Eight electrons in a three-dimensional parabolic dot

N = 8 electrons have H = Σ½(pᵢ² + rᵢ²) + ΣV(rᵢⱼ) on ℝ³, in oscillator units, with V = 4/r for each of 28 pair distances r. This is Hooke's atom with ω = 1/16 in atomic units. E is the ground-state energy.

Bounds are rounded outwards (lower ones down, upper ones up). Gaps come from the printed numbers.

Filling shells gives 2 × 1.5 + 6 × 2.5 = 18 for V = 0, of which 16.5 is internal. Keeping fractions x of the internal kinetic energy and y of the trap leaves 16.5√(xy).

Tangent: convexity in r² gives 1/r ≥ 3/(2 × 3.4) − r²/(2 × 3.4³). Over 28 pairs that uses 8 × 4/3.4³ = 0.81417 of the trap, so E ≥ 1.5 + 16.5√0.18583 + 168/3.4, at least 58.02.

Pairs: give them 0.9 of the kinetic energy and 0.98 of the trap, as 1.8p²/8 + 0.98r²/16 + 4/r each. Its levels are certified to be at least 2.0850 if even and 2.1303 if odd, and the Young diagram [2⁴] allows the most even pairs, (28 − 8)/2 = 10. So E ≥ 1.5 + 16.5√(0.1 × 0.02) + 10 × 2.0850 + 18 × 2.1303 ≥ 61.43. Giving them everything, as Hall and Post do, yields 61.53, which is better.

Onsager: centre a countercharge 8 on the centre of mass, ρ = 0, filling a ball of radius 3.35. Its potential is at least 12(1 − ρ²/33.6675)/3.35, and its self-energy is 38.4/3.35. Spreading each electron in a ball of radius 3.35/∛8 costs at most 0.9∛8/3.35. As field energy is positive, ΣV + 0.85117 × ½Σρᵢ² ≥ 4 × (17.194 − 4.299) up to rounding, so E ≥ 1.5 + 16.5√0.14883 + 51.580, at least 59.44.

From above, take the closed-shell determinant at internal frequency Ω. By relative quanta q, with 1/r in units of √(Ω/2π):
q | pairs | ⟨1/r⟩ | product
0 | 7 | 2 | 14.000
1 | 18 | 4/3 | 24.000
2 | 3 | 7/6 | 3.500
The sum is 41.500, so the energy is 1.5 + 8.25(Ω + 1/Ω) + 66.224√Ω, and Ω = 0.36 gives E ≤ 67.13.

Relative to the shift 67.13 − 18, the gaps are 19% for the tangent, 11% for pairs and 16% for Onsager, so 61.53 ≤ E ≤ 67.13.

For other N:
N | free | tangent point | tangent bound | radius | Onsager | Ω | upper
4 | 8 | 2.85 | 17.74 | 2.85 | 17.30 | 0.48 | 20.27
7 | 15.5 | 3.25 | 46.28 | 3.25 | 46.95 | 0.38 | 53.41
9 | 21.5 | 3.5 | 71.22 | 3.5 | 73.56 | 0.35 | 82.61
16 | 46 | 4.15 | 189.38 | 4.15 | 202.98 | 0.29 | 221.37